Order of two Bloch levels at M in a tetragonal lattice with space group P4̄2c

A particle in the infinite continuum has H = −∇² + V, with

V = −C₁ − 0.6 C₂ + C₃
C₁ = cos x + cos y
C₂ = cos x sin z − cos y sin z
C₃ = sin 2x sin y cos z − sin x sin 2y cos z

The coordinates are the phases bᵢ·r of the cell's reciprocal basis, so ∇² = ∂x² + ∂y² + 1.5∂z², with energies in units of ħ²b₁²/2m. Reciprocal vectors G = (h, j, l) have integer entries, and |G|² = h² + j² + 1.5l².

At Bloch vector k = (1/2, 1/2, 0), sector A is even under (x, y, z) → (y, x, z + π), and odd under (−y, −x, z + π). Sector B is even under (−y, −x, z + π) and (−x, y, −z + π). Bound their lowest levels, E_A and E_B, and Δ = E_B − E_A.

Bounds are rounded outwards (lower ones down, upper ones up), and each term in a sum's upper bound is rounded up. Percentages and bounds on Δ come from the printed numbers.

Term by term V ≥ −(1×2 + 0.6×2 + 1×2) = −5.2, and subdividing the cell proves V ≥ v = −2.01.

Sector A has symmetrized waves of kinetic energy 0.5, 2, 2, …, of which eight are needed.

function | kinetic energy t | mean square
f₁ = sin(x/2 + y/2) | 0.5 | 1/2
f₂ = sin(x/2 − y/2) sin z | 2 | 1/4
f₃ = sin(3x/2 + y/2) + sin(x/2 + 3y/2) | 2.5 | 1
f₄ = sin(3x/2 + y/2) sin z − sin(x/2 + 3y/2) sin z | 4 | 1/2
f₅ = sin(3x/2 + y/2) cos z − sin(x/2 + 3y/2) cos z | 4 | 1/2
f₆ = sin(3x/2 − 3y/2) cos z | 6 | 1/4
f₇ = sin(5x/2 − y/2) cos z + sin(x/2 − 5y/2) cos z | 8 | 1/2
f₈ = sin(5x/2 + 3y/2) cos z − sin(3x/2 + 5y/2) cos z | 10 | 1/2

C₁f₁ = (1/2) f₃
C₂f₁ = −f₂ + (1/2) f₄
C₃f₁ = (1/4) f₅ − (1/2) f₆ + (1/4) f₇ − (1/4) f₈
Vf₁ = 0.6 f₂ − 0.5 f₃ − 0.3 f₄ + 0.25 f₅ − 0.5 f₆ + 0.25 f₇ − 0.25 f₈

So f₁ has energy θ = 0.5, and squared couplings (after normalization) w₂ = 0.6²/2 = 0.18, w₃ = 0.5²×2 = 0.5, w₄ = 0.3² = 0.09, w₅ = 0.25² = 0.0625, w₆ = 0.5²/2 = 0.125, w₇ = 0.25² = 0.0625 and w₈ = 0.25² = 0.0625. Orthogonal to f₁, H ≥ t + v ≥ 2 − 2.01 = −0.01. By the Schur complement, any E below −0.01 with Σ w/(t + v − E) ≤ θ − E is a lower bound. At E = −0.5 the sum is 0.18/0.49 + 0.5/0.99 + 0.1525/2.49 + 0.125/4.49 + 0.0625/6.49 + 0.0625/8.49 ≤ 0.368 + 0.506 + 0.062 + 0.028 + 0.010 + 0.008 = 0.982, and θ − E = 1, so E_A ≥ −0.5. Temple's inequality gives nothing from f₁, since −0.01, the bound on the sector's second level, doesn't exceed θ. V averages 0 in f₃, so f₁ + u f₃ has energy (0.5 − 2 u + 5 u²)/(1 + 2 u²), and u = 0.22 gives E_A ≤ 0.28.

Sector B starts at t = 0.5, 2.5, 4, …, of which six are needed.

function | t | mean square
g₁ = cos(x/2) cos(y/2) | 0.5 | 1/4
g₂ = cos(3x/2) cos(y/2) + cos(x/2) cos(3y/2) | 2.5 | 1/2
g₃ = sin(3x/2) sin(y/2) cos z − sin(x/2) sin(3y/2) cos z | 4 | 1/4
g₄ = cos(3x/2) cos(y/2) sin z − cos(x/2) cos(3y/2) sin z | 4 | 1/4
g₅ = sin(5x/2) sin(y/2) cos z − sin(x/2) sin(5y/2) cos z | 8 | 1/4
g₆ = sin(5x/2) sin(3y/2) cos z − sin(3x/2) sin(5y/2) cos z | 10 | 1/4

C₁g₁ = g₁ + (1/2) g₂
C₂g₁ = (1/2) g₄
C₃g₁ = (1/4) g₃ + (1/4) g₅ + (1/4) g₆
Vg₁ = −g₁ − 0.5 g₂ + 0.25 g₃ − 0.3 g₄ + 0.25 g₅ + 0.25 g₆

Here θ = 0.5 − 1 = −0.5, and w₂ = 0.5²×2 = 0.5, w₃ = 0.25² = 0.0625, w₄ = 0.3² = 0.09, w₅ = 0.25² = 0.0625 and w₆ = 0.25² = 0.0625. E must stay below 2.5 − 2.01 = 0.49. At E = −0.93 the sum is 0.5/1.42 + 0.1525/2.92 + 0.0625/6.92 + 0.0625/8.92 ≤ 0.353 + 0.053 + 0.010 + 0.008 = 0.424, and θ − E = 0.43, so E_B ≥ −0.93. Temple's inequality, with variance Σw = 0.7775, gives −0.5 − 0.7775/0.99 ≥ −1.29. V averages −0.5 in g₂, so g₁ + u g₂ has energy (−0.5 − 2 u + 4 u²)/(1 + 2 u²), and u = 0.19 gives E_B ≤ −0.68.

So far −1.21 ≤ Δ ≤ −0.18, which already puts B lower. Now let P project on a sector's n functions of least kinetic energy, listed above or not. Ritz's upper bound ignores the rest. Schur's lower bound keeps the couplings to them, but lowers V to −2.01 among them. Aronszajn's lowers W = V + 2.01 ≥ 0 to WP(PWP)⁻¹PW, and also bounds the second level, which Temple's inequality needs.

sector | n | Ritz (upper) | Schur | Aronszajn | Temple | (upper − best lower)/splitting | time
A | 1 | 0.50 | −0.50 | −0.31 | no bound | 99% | 5 ms
A | 3 | 0.39 | −0.33 | −0.19 | −11.29 | 71% | 5 ms
A | 9 | 0.140 | 0.069 | 0.077 | −0.095 | 7.7% | 6 ms
A | 20 | 0.1014 | 0.0918 | 0.0921 | 0.0445 | 1.1% | 8 ms
A | 47 | 0.09422 | 0.09347 | 0.09349 | 0.08693 | 0.090% | 15 ms
A | 106 | 0.0935683 | 0.0935614 | 0.0935615 | 0.0934452 | 0.00083% | 39 ms
B | 1 | −0.50 | −0.93 | −0.82 | −0.99 | 39% | 4 ms
B | 4 | −0.704 | −0.729 | −0.727 | −0.764 | 2.8% | 5 ms
B | 10 | −0.7172 | −0.7228 | −0.7226 | −0.7368 | 0.66% | 5 ms
B | 23 | −0.72158 | −0.72184 | −0.72183 | −0.72310 | 0.031% | 7 ms
B | 54 | −0.7218048 | −0.7218078 | −0.7218077 | −0.7218352 | 0.00036% | 13 ms

Hence −0.8153760 ≤ Δ ≤ −0.8153663, and B is lower. Among all the levels at this k (uncertified), E_A is shared by bands 2 and 3 and E_B is band 1.

First-order perturbation theory gives Δ = −1. Second order gives 0.5 − 0.18/1.5 − 0.5/2 − 0.1525/3.5 − 0.125/5.5 − 0.0625/7.5 − 0.0625/9.5 ≈ 0.049 for A, which is provably too low, by about 5.5% of |Δ|. For B it gives −0.5 − 0.5/2 − 0.1525/3.5 − 0.0625/7.5 − 0.0625/9.5 ≈ −0.808, which is provably too low, by about 11% of |Δ|.

Against E_B ≈ −0.721808 (from a more precise calculation), at n = 10 the Ritz value, −0.717279, is 0.004529 too high and the Schur bound, −0.722765, is 0.000957 too low. The omitted part of the state has mean kinetic energy 10 and mean potential −0.2 (uncertified), where the bound assumes −2.01. Giving every omitted function the least of their kinetic energies, 8.5, makes the Schur bound −0.724116, which multiplies its error by 2.4. Using the floor −5.2 instead makes the Schur bound −0.725929, which multiplies its error by 4.3.